H in an anisotropic trap, m = 2: a lower bound from the local energy, built term by term

An electron moves at distance r from a charge 1 fixed at the origin, and at distance ρ from the z axis. A harmonic trap centred on the origin has frequency 0.15 along z and 0.05 across. E is the lowest level with angular momentum 2 about the z axis. In atomic units
  H = −∇²/2 + V, with V = −1/r + ρ²/800 + 9z²/800.
A large variational calculation gives E ≈ 0.061300 (computed). The task is to prove a lower bound without a basis set.

The configurations are 0 ≤ ρ ≤ r, and V = −1/r + 9r²/800 − ρ²/100. The lowest state is unique and has no nodes beyond those that its symmetry forces, so it is χ times a function of r and ρ, where χ = (x + iy)². As ∇²χ = 0, ∇²(χf) = χΔf, where Δf = ∇²f + 2∇χ·∇f/χ. Then
  |∇r|² = 1, |∇ρ|² = 1, ∇r·∇ρ = ρ/r, Δr = 6/r, Δρ = 5/ρ.

The local energy of φ = χ exp(−S) is
  W = Hφ/φ = V + ΔS/2 − |∇S|²/2.
For any state ψ of this form, integration by parts gives ⟨ψ|H − W|ψ⟩ = ∫|∇ψ − ψ∇φ/φ|²/2 ≥ 0, so E ≥ inf W (Barta's inequality). Here S must be finite inside the region. It may have cusps, but no kink across a surface, which would add a delta function to W. W is concave in the coefficients of S, so optimizing them is a convex problem with one constraint for each configuration, and only a few constraints are active. Adding a multiple of f to S changes W at the rate Δf/2 − ∇S·∇f. It can raise the best bound by at most its coefficient times the sum of these rates, weighted by the active constraints' Lagrange multipliers. Limits are for ε → 0⁺. Where W diverges, the constraint is that its leading coefficient is not negative, and the rates are those of that coefficient. The rates use the printed coefficients. Multipliers and optimized values are only computed. The multipliers add up to 1, apart from those where W diverges, and negligible ones are left out. “Proved” means that W ≥ the bound, with its denominators cleared, was verified rigorously for all configurations by Bernstein subdivision. Proved bounds are rounded down, and the gaps and their percentages come from the bounds and E as printed.

Start with S = αr, for which
  W = (3α − 1)/r − α²/2 + 9r²/800 − ρ²/100.
With α = 0.5, E ≥ 0.003 is proved, which leaves a gap of 0.058 to the computed E.
At the optimum, the active constraint is:
  (1) r = 5.9, ρ = 5.9 (perpendicular to the axis): multiplier 1
Constraint (1) lies on r = ρ, where
  W = (3α − 1)/ρ − α²/2 + ρ²/800.

Each new term comes from a scan of simple ones, with constants sized from the variational wave function. Every candidate in turn is added, with all the coefficients roughly optimized, and one is picked by how much of the gap it closes, with a penalty for a long Δf. The other candidates shown are sampled afterwards, favouring those that gain, but leaving out any that beat it or nearly tie. Pairs of the candidates shown are tried too, though some may be skipped. A pair is kept only if it looks clearly better than those tried that include the term picked and have no tiny coefficient. The search also tries dropping a term that it added earlier, or changing any constant in it. These tries are reported only when they are adopted.

Round 1. About 80 candidates are tried for a term βf, including these:
  f = ρ²/r, Δf = 12/r − 8ρ²/r³.
  f = r² − ρ², Δf = 2.
  f = rρ²/(10 + r²), Δf = 12r/(10 + r²) + 10ρ²/(r(10 + r²)) − 26rρ²/(10 + r²)² + 8r³ρ²/(10 + r²)³.
  f = r²ρ²/(100 + r²), Δf = 12r²/(100 + r²) + 22ρ²/(100 + r²) − 30r²ρ²/(100 + r²)² + 8r⁴ρ²/(100 + r²)³.
  f = ln(10 + r² − ρ²), Δf = 2/(10 + r² − ρ²) − 4r²/(10 + r² − ρ²)² + 4ρ²/(10 + r² − ρ²)².
  f = ρ⁴/(2 + r)⁴, Δf = 32ρ²/(2 + r)⁴ − 56ρ⁴/(r(2 + r)⁵) + 20ρ⁴/(2 + r)⁶.
  f = (r² − ρ²)/(20 + r), Δf = 2/(20 + r) − 10r/(20 + r)² + 10ρ²/(r(20 + r)²) + 2r²/(20 + r)³ − 2ρ²/(20 + r)³.
With all the coefficients optimized again:
  f | rate at (1) | best β | bound
  ρ²/r | −0.16 | −0.082 | 0.016
  r² − ρ² | 1 | 0.035 | 0.038
  rρ²/(10 + r²) | −0.13 | −0.19 | 0.029
  r²ρ²/(100 + r²) | 0.80 | 0.016 | 0.015
  ln(10 + r² − ρ²) | 0.1 | 0.33 | 0.029
  ρ⁴/(2 + r)⁴ | −0.021 | −1.6 | 0.032
  (r² − ρ²)/(20 + r) | 0.039 | 0.79 | 0.034
Keep r² − ρ², so that S = αr + β(r² − ρ²).
With β = 0.0345 and α = 0.5, E ≥ 0.037 is proved, which leaves a gap of 0.024.
At the optimum, the active constraints are:
  (1) r = 5.9, ρ = 5.9 (perpendicular to the axis): multiplier 0.83
  (2) r = 3.85, ρ = 0 (along the axis): multiplier 0.17
Constraint (2) lies on ρ = 0, where
  W = (3α − 1)/r + β + 9r²/800 − (α + 2βr)²/2.

Round 2. About 80 candidates are tried for a term γf, including these:
  f = ρ³/(2 + r)², Δf = 21ρ/(2 + r)² − 24ρ³/(r(2 + r)³) + 6ρ³/(2 + r)⁴.
  f = ρ⁴/(20 + r)³, Δf = 32ρ²/(20 + r)³ − 42ρ⁴/(r(20 + r)⁴) + 12ρ⁴/(20 + r)⁵.
  f = ρ², Δf = 12.
  f = ρ, Δf = 5/ρ. It makes εW → 5γ/2 at r = 2 + ε, ρ = ε, so γ ≥ 0.
  f = (r² − ρ²)²/r², Δf = −10 + 32ρ²/r² − 22ρ⁴/r⁴.
With all the coefficients optimized again:
  f | rates at (1), (2) | weighted sum | best γ | bound
  ρ³/(2 + r)² | −0.12, 0 | −0.10 | −0.027 | 0.0389
  ρ⁴/(20 + r)³ | 0.0035, 0 | 0.0029 | 1.7 | 0.0408
  ρ² | 0.1, 6 | 1.1 | 0.016 | 0.0504
  ρ | −0.076, +∞ | +∞ | 0.22 | 0.0423
  (r² − ρ²)²/r² | 0, −11 | −1.9 | −0.0027 | 0.0411
Keep ρ², so that S = αr + β(r² − ρ²) + γρ².
With γ = 0.015, β = 0.048 and α = 0.345, E ≥ 0.0502 is proved, which leaves a gap of 0.011.
At the optimum, the active constraints are:
  (1) r = 7.3, ρ = 7.3 (perpendicular to the axis): multiplier 0.72
  (2) r = 2.9, ρ = 0 (along the axis): multiplier 0.28

Round 3. About 80 candidates are tried for a term δf, including these:
  f = r(r² − ρ²)/(5 + r), Δf = 12r/(5 + r) − 10ρ²/(r(5 + r)) − 12r²/(5 + r)² + 12ρ²/(5 + r)² + 2r³/(5 + r)³ − 2rρ²/(5 + r)³.
  f = ρ²/(10 + ρ²), Δf = 40(30 + ρ²)/(10 + ρ²)³.
  f = ln(2 + ρ), Δf = 5/(ρ(2 + ρ)) − 1/(2 + ρ)². It makes εW → 5δ/4 at r = 2 + ε, ρ = ε, so δ ≥ 0.
  f = (r² − ρ²)²/(2 + r)², Δf = 2(24r − 4r² + 28ρ² − 5r³ + 11rρ²)(r² − ρ²)/(r(2 + r)⁴).
  f = (r² − ρ²)/(20 + r)², Δf = 2/(20 + r)² − 20r/(20 + r)³ + 20ρ²/(r(20 + r)³) + 6r²/(20 + r)⁴ − 6ρ²/(20 + r)⁴.
  f = ρ. It makes εW → 5δ/2 at r = 2 + ε, ρ = ε, so δ ≥ 0.
One more from the sample is left out, because its weighted sum of rates is unreliable.
With all the coefficients optimized again:
  f | rates at (1), (2) | weighted sum | best δ | bound
  r(r² − ρ²)/(5 + r) | 0.59, −0.30 | 0.34 | 0.030 | 0.0573
  ρ²/(10 + ρ²) | −0.014, 0.6 | 0.16 | 0.093 | 0.0550
  ln(2 + ρ) | −0.030, +∞ | +∞ | 0.36 | 0.0593
  (r² − ρ²)²/(2 + r)² | 0, −2.2 | −0.62 | −0.014 | 0.0552
  (r² − ρ²)/(20 + r)² | 0.0013, −0.0064 | −0.00086 | −11 | 0.0575
  ρ | −0.22, +∞ | +∞ | 0.066 | 0.0571
Keep ln(2 + ρ), so that S = αr + β(r² − ρ²) + γρ² + δ ln(2 + ρ).
With δ = 0.36, γ = 0.0208, β = 0.0637 and α = 0.2321, E ≥ 0.05927 is proved, which leaves a gap of 0.0020.
At the optimum, the active constraints are:
  (1) r = 5.03, ρ = 4.54 (at 64° to the axis): multiplier 0.61
  (2) r = 9, ρ = 9 (perpendicular to the axis): multiplier 0.28
  (3) r = 2.8, ρ = 2.8 (perpendicular to the axis): multiplier 0.11

Round 4. About 70 candidates are tried for a term ηf, including these:
  f = (r² − ρ²)²/r².
  f = ρ²/r.
  f = (r² − ρ²)/(100 + r²), Δf = 2/(100 + r²) − 22r²/(100 + r²)² + 22ρ²/(100 + r²)² + 8r⁴/(100 + r²)³ − 8r²ρ²/(100 + r²)³.
  f = (r² − ρ²)²/(5 + r)², Δf = 2(150r − 10r² + 70ρ² − 5r³ + 11rρ²)(r² − ρ²)/(r(5 + r)⁴).
  f = r/(10 + ρ²), Δf = 6/(r(10 + ρ²)) − 12r/(10 + ρ²)² − 4ρ²/(r(10 + ρ²)²) + 8rρ²/(10 + ρ²)³.
  f = r/(30 + ρ²), Δf = 6/(r(30 + ρ²)) − 12r/(30 + ρ²)² − 4ρ²/(r(30 + ρ²)²) + 8rρ²/(30 + ρ²)³.
  f = (r² − ρ²)/(5 + r), Δf = 2/(5 + r) − 10r/(5 + r)² + 10ρ²/(r(5 + r)²) + 2r²/(5 + r)³ − 2ρ²/(5 + r)³.
With all the coefficients optimized again:
  f | rates at (1), (2), (3) | weighted sum | best η | bound
  (r² − ρ²)²/r² | 0.33, 0, 0 | 0.20 | 0.0011 | 0.05946
  ρ²/r | 0.19, −0.42, 0.29 | 0.030 | 0.014 | 0.05953
  (r² − ρ²)/(100 + r²) | −0.0063, 0.0055, 0.0093 | −0.0013 | −1.0 | 0.06036
  (r² − ρ²)²/(5 + r)² | 0.099, 0, 0 | 0.060 | 0.0043 | 0.05950
  r/(10 + ρ²) | −0.0036, 0.0043, 0.0023 | −0.00074 | no gain (meaning under about 1% of what is left to gain)
  r/(30 + ρ²) | −0.0032, 0.0019, 0.0077 | −0.00057 | −0.14 | 0.05936
  (r² − ρ²)/(5 + r) | −0.078, 0.071, 0.13 | −0.013 | −0.085 | 0.05998
Keep (r² − ρ²)/(100 + r²), so that S = αr + β(r² − ρ²) + γρ² + δ ln(2 + ρ) + η(r² − ρ²)/(100 + r²).
With η = −1, δ = 0.22, γ = 0.0195, β = 0.0688 and α = 0.2642, E ≥ 0.06032 is proved, which leaves a gap of 0.00098.

In all, S = 0.2642r + 0.0688(r² − ρ²) + 0.0195ρ² + 0.22 ln(2 + ρ) − (r² − ρ²)/(100 + r²)
gives E ≥ 0.06032. The gap is 1.7% of the first one. Optimized, all the terms give 0.06036, and leaving out one that was added earlier would give:
  without r² − ρ²: 0.0450
  without ρ²: 0.0428
  without ln(2 + ρ): 0.0563